Stretching zero-point energy of singlet FCCl

Consider the 2 bonds of singlet FCCl, leaving out all other motion: 1 is C–F (1.298 Å, a = 2.38 Å⁻¹); 2 is C–Cl (1.756 Å, a = 1.78 Å⁻¹). With Δrᵢ a bond's extension and aᵢ its Morse parameter, let xᵢ = aᵢΔrᵢ ∈ ℝ, pᵢ = −i∂/∂xᵢ and yᵢ = 1 − exp(−xᵢ). Wilson's kinetic matrix and B3LYP/def2-TZVPP force constants, rounded and without couplings under 0.4%, give symmetric matrices g and f. In cm⁻¹, H = p·gp + y·fy, with

p·gp = 13p₁² + 5.98p₂² − 3.4p₁p₂,
y·fy = 28000y₁² + 20500y₂² + 13000y₁y₂.

Bound its lowest eigenvalue E. All claims are about this model, not about experiment.

Bounds, including any figure marked "at least" or "at most", are rounded outwards (lower ones down, upper ones up); within lower bounds, ε and d·η/2 are rounded up, and the bonds' energies down, while the full N is shrunk slightly. The percentages below come from the printed numbers.

Uncoupled, each bond would be a Morse oscillator with energy √(gᵢᵢfᵢᵢ) − gᵢᵢ/4, in all 600.074 + 348.634 = 948.708. Since |2gᵢⱼpᵢpⱼ| ≤ ε(gᵢᵢpᵢ² + gⱼⱼpⱼ²) for ε = |gᵢⱼ|/√(gᵢᵢgⱼⱼ), and likewise for f, paying for the cross terms leaves the shares (0.807, 0.807) of the gᵢᵢ and (0.728, 0.728) of the fᵢᵢ. So E ≥ 459.81 + 267.16 = 726.97, and with one quantum in bond 2 the next level is at least 1254.05.

Completing a square with any vector field F(x) gives p·gp ≥ div F − F·g⁻¹F. Take F = N(y − η) for a matrix N with diagonal d, so that div F = Σdᵢ(1 − yᵢ), and put η = f⁻¹d/2. What remains is a quadratic form, and

E ≥ tr N − d·η/2 whenever f − Nᵀg⁻¹N ⪰ 0.

For N = diag(567.9, 322.3) that matrix has the pivots 2230, 0.989, and E ≥ 890.2 − 3.36. The choice N = √(gf) makes the matrix vanish. Its trace is half the sum of the harmonic frequencies 673.3, 1185.1, which before their rounding is at least 929.244. It has d = (594.52, 334.73) and η = (0.00941, 0.00518), whose unrounded values give d·η/2 ≤ 3.666. A rounded version that passes the test exactly is N = [594.51, 53.43; −9.39, 334.72], which gives 925.56.

From above, take the product of exp(−bᵢ(1 − mᵢ)xᵢ + bᵢyᵢ), with b = (46.41, 58.55) and means ⟨y⟩ = m = (0.00949, 0.00553). Its energy is 472.90 (kinetic) + 472.89 (variances) + 3.83 (m·fm). Ritz's method multiplies it by polynomials in y. Each distance below is to the best opposite bound, 925.67275 or 925.67353, relative to the anharmonic correction 3.666.

method | bound | distance | time
N diagonal | ≥ 886.84 | 1060% | 20 ms
N full (4 entries) | ≥ 925.578 | 2.6% | 2 ms
degree 0 (1 function) | ≤ 949.7 | 655% | 10 ms
degree 2 (6 functions) | ≤ 926.46 | 21% | 10 ms
degree 4 (15 functions) | ≤ 925.707 | 0.93% | 10 ms
degree 6 (28 functions) | ≤ 925.6747 | 0.053% | 10 ms
degree 8 (45 functions) | ≤ 925.67353 | 0.021% | 10 ms

Temple's inequality, with the variance 0.2517 at degree 8 and the next level's bound 1254.05, gives E ≥ 925.67275. That beats the full N. So 925.67275 ≤ E ≤ 925.67353 for singlet FCCl, and the uncoupled value is too high by at least 23.

Relative to the diagonal, bonds 1 and 2 are coupled by −0.193 in g and 0.271 in f, and their y's have correlation −0.223 in the Ritz state. Ignoring it costs at most 39 from below (N diagonal) and at most 25 from above (a product).

Gaps and ratios use the printed bounds unless stated. Intermediate decimals and uncertified values are each rounded from full precision. The final lower bound is from Temple's inequality. The rounded N that is printed proves less.